An image state outside a dielectric in a pressing field and a parallel magnetic field

The image charge is 0.5, so v = 0.125/z. In atomic units H = −½ d²/dz² + V on the continuum z > 0, with a hard wall at 0 and V = −v + 0.001z + 0.00005z², for B = 0.01 and an orbit centred on the wall. Enclose E, the second level.

Bounds are rounded outwards (lower ones down, upper ones up), and coefficients so as to lower each tangent and raise the parabola; even an exact value may get a small safety margin. Gaps and percentages come from the printed numbers.

Since V ≥ −0.125/z, the Coulomb level with one node, n = 2, gives E ≥ −0.125²/(2·2²) = −1/512. V is convex in 1/z, so it lies above its tangent at z = 11, 0.04014 − 0.3792/z. Hence E ≥ 0.04014 − 0.3792²/(2·2²) ≥ 0.02216. V is concave in z², so it lies below the parabola −0.00371 + 0.00009651z² that touches at z = 16. Its frequency is ω = √0.00019302, so E ≤ −0.00371 + 3.5ω ≤ 0.04492.

Some values, each from the unrounded v:
z | V | tangent | parabola
0.4 | −0.312 | −0.908 | −0.00369
1 | −0.124 | −0.339 | −0.00361
4 | −0.0265 | −0.0547 | −0.00217
7 | −0.00841 | −0.0140 | 0.00102
10 | 0.00250 | 0.00222 | 0.00594
20 | 0.0338 | 0.0212 | 0.0349
40 | 0.117 | 0.0307 | 0.151
70 | 0.313 | 0.0347 | 0.469

Temple's E ≥ ⟨H⟩ − variance/(ρ − ⟨H⟩) needs a floor ρ under all but two levels. The tangent at z = 14, with n = 3, gives 0.05739 − 0.5955²/(2·3²) ≥ 0.03768. Counting nodes in a staircase below V gives ρ = 0.0625.

Lehmann's and Ritz's bounds from z (1 + (α − 0.125)z)exp(−αz), with a geometric sequence of α chosen afresh in each row. The moments (uncertified) are Ritz's, and the variance is that of the mixture with the highest Temple bound. Gaps are relative to the last ⟨v⟩.
functions | first α | ratio | ⟨z⟩ | ⟨v⟩ | variance | lower | upper | gap/⟨v⟩ | seconds, given the α
2 | 0.2 | 1.3 | 16.0 | 0.0146 | 1.6e-4 | 0.0328 | 0.0400 | 0.49 | 0.02
3 | 0.24 | 1.3 | 14.8 | 0.0146 | 4.9e-5 | 0.0359 | 0.0380 | 0.14 | 0.02
4 | 0.3 | 1.2 | 14.1 | 0.0149 | 1.7e-5 | 0.03667 | 0.03726 | 0.040 | 0.02
6 | 0.2 | 1.3 | 14.1 | 0.0148 | 4.7e-6 | 0.03696 | 0.03712 | 0.011 | 0.03
9 | 0.2 | 1.2 | 14.0 | 0.0148 | 8.9e-7 | 0.0370611 | 0.0370697 | 5.8e-4 | 0.04
13 | 0.09 | 1.2 | 14.0 | 0.0148 | 2.8e-8 | 0.03706696 | 0.03706767 | 4.8e-5 | 0.06
18 | 0.1 | 1.2 | 14.0 | 0.0148 | 9.3e-10 | 0.037067566 | 0.037067600 | 2.3e-6 | 0.08

So 0.037067566 ≤ E ≤ 0.037067600. Half of the variance comes from z < 26 with two functions, and from z < 45 with 18. Relative to ⟨v⟩, the earlier lower bounds fall short of the best upper one by 264% (Coulomb) and 101% (tangent).

Varying the pressing field:
the pressing field | tangent | parabola | lower | upper
0.00035 | 0.01482 | 0.03425 | 0.027666 | 0.027669
0.0007 | 0.01884 | 0.0401 | 0.032804 | 0.032806
0.001 | 0.02216 | 0.04492 | 0.037067 | 0.037068
0.0014 | 0.02632 | 0.05114 | 0.042568 | 0.042570
0.0028 | 0.03998 | 0.07133 | 0.060502 | 0.060504